From DQ towards DQG, one inequality at a time: quartet FCrO, (9e, 8o)

The model geometry, chosen for the quartet, is Cs, with these bond lengths in Å: Cr–O 1.57; Cr–F 1.74. Angle: F–Cr–O 136°. H is the Coulomb Hamiltonian of 9 electrons in the 8 natural orbitals of a ⁴A″ CASSCF/cc-pVDZ solution, with 16 inner orbitals (13 a′, 3 a″) kept full. This finite model is defined by its integrals in double precision, and its lower bounds say nothing about the continuum.

Orbitals (Cs labels; main atomic weights):
1 (a′): π(Cr–O); O 2p 85%, Cr 3d 13%
2 (a′): σ(Cr–O); O 2p 72%, Cr 3d 26%
3 (a″): π(Cr–O); O 2p 73%, Cr 3d 26%
4 (a′): mixed; Cr 3d 70%, Cr 4s 14%
5 (a′), 6 (a″): Cr 3d
7 (a″): π*(Cr–O); Cr 3d 68%, O 2p 26%
8 (a′): σ*(Cr–O); Cr 3d 64%, O 2p 25%

The determinant Φ with occupations |22211100⟩ and unpaired spins up lies at −1217.5866 hartree. E is H's lowest quartet eigenvalue, in millihartree (mEh) from there, and −E will be called the correlation energy. Starting from the DQ lower bound, how much does each short violated inequality of type G buy?

Energy bounds are rounded outwards (lower ones down, upper ones up). The gaps and percentages that follow come from the printed numbers.

⟨H⟩ is linear in the one- and two-electron density matrices (the moments), so its minimum under conditions that every state obeys is a lower bound, here certified in interval arithmetic. The minimizing moments are called the optimum. With annihilators a, occupations n = a†a and their total N, ⟨B†B⟩ ≥ 0 for any linear combination B of monomials aa (D), a†a† (Q) or a†a (G). The moments are averaged over the quartet (Ψ's below, too), and obey the sum rules ⟨S²⟩ = 15/4 and ⟨X(N − 9)⟩ = 0 for X = 1 or a†a.

Full CI (680 ⁴A″ functions) gives a state Ψ with the leading weights |22211100⟩ 0.870, |21111111⟩ 0.034, |22011120⟩ 0.022, |22111110⟩ 0.019, |20211102⟩ 0.017, |21211101⟩ 0.013 and occupations 1.982, 1.900, 1.883, 1.017, 1.000, 0.999, 0.118, 0.100. Ψ proves E ≤ −142.7 and is numerically exact, so a lower bound's gap to that is its own slack. DQ gives E ≥ −1220.8, a gap of 756% of the correlation energy, and DQG gives E ≥ −168.5 (18%, in 0.2 s). Each step below finds a few monomials that expose a violation in the last optimum, imposes the condition on all their combinations (a small block of its matrix), and minimizes again. Progress is given as a share of the way from DQ to DQG. Moments are uncertified, and those of the DQ optimum include the occupations 1.141, 1.315, 1.312, 1.299, 1.021, 1.000, 1.176, 0.736.

Step 1. The optimum violates G on orbitals 2 [σ(Cr–O)], 6 [Cr 3d] and 8 [σ*(Cr–O)]. Take B₁ = a†₆↑a₈↓ and B₂ = a†₆↑a₂↓.
rounded mean of | Ψ | DQ
B₁†B₁ = (1−n₆↑)n₈↓ = n₈↓ − n₆↑n₈↓ | 0.026 | 0.082
B₂†B₂ = n₂↓(1−n₆↑) = n₂↓ − n₂↓n₆↑ | 0.473 | −0.058
B₁†B₂ = (1 − n₆↑)a†₈↓a₂↓ | 0.020 | 0.473
The last column's −0.058 for B₂ is already impossible, and the cross term makes it worse. For B = B₁ − B₂, ⟨B†B⟩ = 0.082 − 0.058 − 2×0.473 = −0.922, against 0.459 in Ψ. Then E ≥ −1219.1, up by 1.7, and 0.2% of the way.

Step 2. The optimum violates G on orbitals 4 [mixed] and 7 [π*(Cr–O)]. For B = a†₄↑a₇↑, B†B = (1−n₄↑)n₇↑ = n₇↑ − n₄↑n₇↑ has the mean 0.026 in Ψ, but −0.323 in that optimum. Then E ≥ −1214.6, up by 4.5, and 0.6% of the way.

Step 3. The optimum violates G on orbitals 1, 3 [π(Cr–O)] and 5, 6 [Cr 3d]. Take B₁ = a†₃↑a₆↓ and B₂ = a†₁↑a₅↓.
rounded mean of | Ψ | after step 2
B₁†B₁ = (1−n₃↑)n₆↓ = n₆↓ − n₃↑n₆↓ | 0.026 | 0.021
B₂†B₂ = (1−n₁↑)n₅↓ = n₅↓ − n₁↑n₅↓ | 0.006 | −0.021
B₁†B₂ = a†₆↓a₃↑a†₁↑a₅↓ = −a†₁↑a†₆↓a₅↓a₃↑ | 0.000 | −0.332
The last column's −0.021 for B₂ is already impossible, and the cross term makes it worse. For B = B₁ + B₂, ⟨B†B⟩ = 0.021 − 0.021 − 2×0.332 = −0.664, against 0.032 in Ψ. Then E ≥ −1213.8, up by 0.8, and 0.7% of the way.

Step 4. The optimum violates G on orbitals 4 [mixed], 7 [π*(Cr–O)] and 8 [σ*(Cr–O)]. Take B₁ = a†₈↑a₇↑ and B₂ = a†₄↑a₇↑.
rounded mean of | Ψ | after step 3
B₁†B₁ = n₇↑(1−n₈↑) = n₇↑ − n₇↑n₈↑ | 0.049 | 0.071
B₂†B₂ = (1−n₄↑)n₇↑ = n₇↑ − n₄↑n₇↑ | 0.026 | 0.000
B₁†B₂ = −n₇↑a†₄↑a₈↑ | −0.001 | 0.359
In the last column B₂ has a mean square of about zero, which by Cauchy–Schwarz leaves no room for such a cross term. For B = B₁ − B₂, ⟨B†B⟩ = 0.071 + 0.000 − 2×0.359 = −0.647, against 0.077 in Ψ. Then E ≥ −1202.5, up by 11.3, and 1.7% of the way.

Step 5. The optimum violates G on orbitals 1, 3 [π(Cr–O)] and 5, 6 [Cr 3d]. Take B₁ = a†₁↑a₆↓ and B₂ = a†₃↑a₅↓.
rounded mean of | Ψ | after step 4
B₁†B₁ = (1−n₁↑)n₆↓ = n₆↓ − n₁↑n₆↓ | 0.006 | 0.018
B₂†B₂ = (1−n₃↑)n₅↓ = n₅↓ − n₃↑n₅↓ | 0.026 | −0.044
B₁†B₂ = a†₆↓a₁↑a†₃↑a₅↓ = −a†₃↑a†₆↓a₅↓a₁↑ | 0.000 | 0.237
The last column's −0.044 for B₂ is already impossible, and the cross term makes it worse. For B = B₁ − B₂, ⟨B†B⟩ = 0.018 − 0.044 − 2×0.237 = −0.500, against 0.032 in Ψ. Then E ≥ −1201.3, up by 1.2, and 1.9% of the way.

Step 6. The optimum violates G on orbitals 2 [σ(Cr–O)], 5 [Cr 3d] and 8 [σ*(Cr–O)]. Take B₁ = a†₅↑a₈↓ and B₂ = a†₅↑a₂↓.
rounded mean of | Ψ | after step 5
B₁†B₁ = (1−n₅↑)n₈↓ = n₈↓ − n₅↑n₈↓ | 0.026 | 0.140
B₂†B₂ = n₂↓(1−n₅↑) = n₂↓ − n₂↓n₅↑ | 0.473 | 0.058
B₁†B₂ = (1 − n₅↑)a†₈↓a₂↓ | 0.019 | 0.377
In the last column the cross term's size exceeds the Cauchy–Schwarz limit √(0.140×0.058) = 0.090. For B = B₁ − B₂, ⟨B†B⟩ = 0.140 + 0.058 − 2×0.377 = −0.556, against 0.461 in Ψ. Then E ≥ −1199.7, up by 1.6, and 2.0% of the way.

Step 7. The optimum violates G on orbitals 4 [mixed] and 8 [σ*(Cr–O)]. Take B₁ = a†₄↑a₈↑ and B₂ = a†₄↓a₈↓.
rounded mean of | Ψ | after step 6
B₁†B₁ = (1−n₄↑)n₈↑ = n₈↑ − n₄↑n₈↑ | 0.022 | −0.028
B₂†B₂ = (1−n₄↓)n₈↓ = n₈↓ − n₄↓n₈↓ | 0.022 | −0.028
B₁†B₂ = a†₈↑a₄↑a†₄↓a₈↓ = −a†₄↓a†₈↑a₈↓a₄↑ | −0.002 | −0.119
The last column's −0.028 for B₁ is already impossible, and the cross term makes it worse. For B = B₁ + B₂, ⟨B†B⟩ = −0.028 − 0.028 − 2×0.119 = −0.294, against 0.040 in Ψ. Then E ≥ −1199.0, up by 0.7, and 2.1% of the way.

Step 8. The optimum violates G on orbitals 5 [Cr 3d], 7 [π*(Cr–O)] and 8 [σ*(Cr–O)]. Take B₁ = a†₇↑a₅↑ and B₂ = a†₇↑a₈↑.
rounded mean of | Ψ | after step 7
B₁†B₁ = n₅↑(1−n₇↑) = n₅↑ − n₅↑n₇↑ | 0.470 | 0.153
B₂†B₂ = (1−n₇↑)n₈↑ = n₈↑ − n₇↑n₈↑ | 0.040 | −0.009
B₁†B₂ = (1 − n₇↑)a†₅↑a₈↑ | −0.001 | 0.210
The last column's −0.009 for B₂ is already impossible, and the cross term makes it worse. For B = B₁ − B₂, ⟨B†B⟩ = 0.153 − 0.009 − 2×0.210 = −0.276, against 0.512 in Ψ. Then E ≥ −1198.3, up by 0.7, and 2.1% of the way.

Step 9. The optimum violates G on orbitals 3 [π(Cr–O)], 4 [mixed] and 5 [Cr 3d]. Take B₁ = a†₃↑a₄↓ and B₂ = a†₃↑a₅↓.
rounded mean of | Ψ | after step 8
B₁†B₁ = (1−n₃↑)n₄↓ = n₄↓ − n₃↑n₄↓ | 0.030 | 0.092
B₂†B₂ = (1−n₃↑)n₅↓ = n₅↓ − n₃↑n₅↓ | 0.026 | 0.000
B₁†B₂ = (1 − n₃↑)a†₄↓a₅↓ | 0.000 | 0.212
In the last column B₂ has a mean square of about zero, which by Cauchy–Schwarz leaves no room for such a cross term. For B = B₁ − B₂, ⟨B†B⟩ = 0.092 + 0.000 − 2×0.212 = −0.332, against 0.056 in Ψ. Then E ≥ −1197.4, up by 0.9, and 2.2% of the way.

Step 10. The optimum violates G on orbitals 2 [σ(Cr–O)], 5 [Cr 3d] and 8 [σ*(Cr–O)]. Take B₁ = a†₅↑a₂↑ and B₂ = a†₅↑a₈↑.
rounded mean of | Ψ | after step 9
B₁†B₁ = n₂↑(1−n₅↑) = n₂↑ − n₂↑n₅↑ | 0.478 | 0.206
B₂†B₂ = (1−n₅↑)n₈↑ = n₈↑ − n₅↑n₈↑ | 0.024 | 0.145
B₁†B₂ = (1 − n₅↑)a†₂↑a₈↑ | −0.019 | 0.307
In the last column the cross term's size exceeds the Cauchy–Schwarz limit √(0.206×0.145) = 0.173. For B = B₁ − B₂, ⟨B†B⟩ = 0.206 + 0.145 − 2×0.307 = −0.263, against 0.540 in Ψ. Then E ≥ −1196.8, up by 0.6, and 2.3% of the way.

Some later steps, taken in the same way:
step | type | the block's lowest eigenvalue | E ≥ | of the way | gap over −E
15 | G | −0.10 | −1192.4 | 2.7% | 736%
20 | G | −0.16 | −1187.1 | 3.2% | 732%
30 | G | −0.071 | −1173.4 | 4.5% | 722%
40 | G | −0.093 | −1164.2 | 5.4% | 716%

At step 10, withdrawing the block of step 1, 2, 3, 4, 5, 6, 7, 8, 9 or 10 would cost 6.3, under 0.1, 2.8, 9.6, 1.6, 2.9, 1.2, 1.0, 0.6 or 0.6 mEh. After step 40, the whole matrix still has an eigenvalue of −2.1 in G.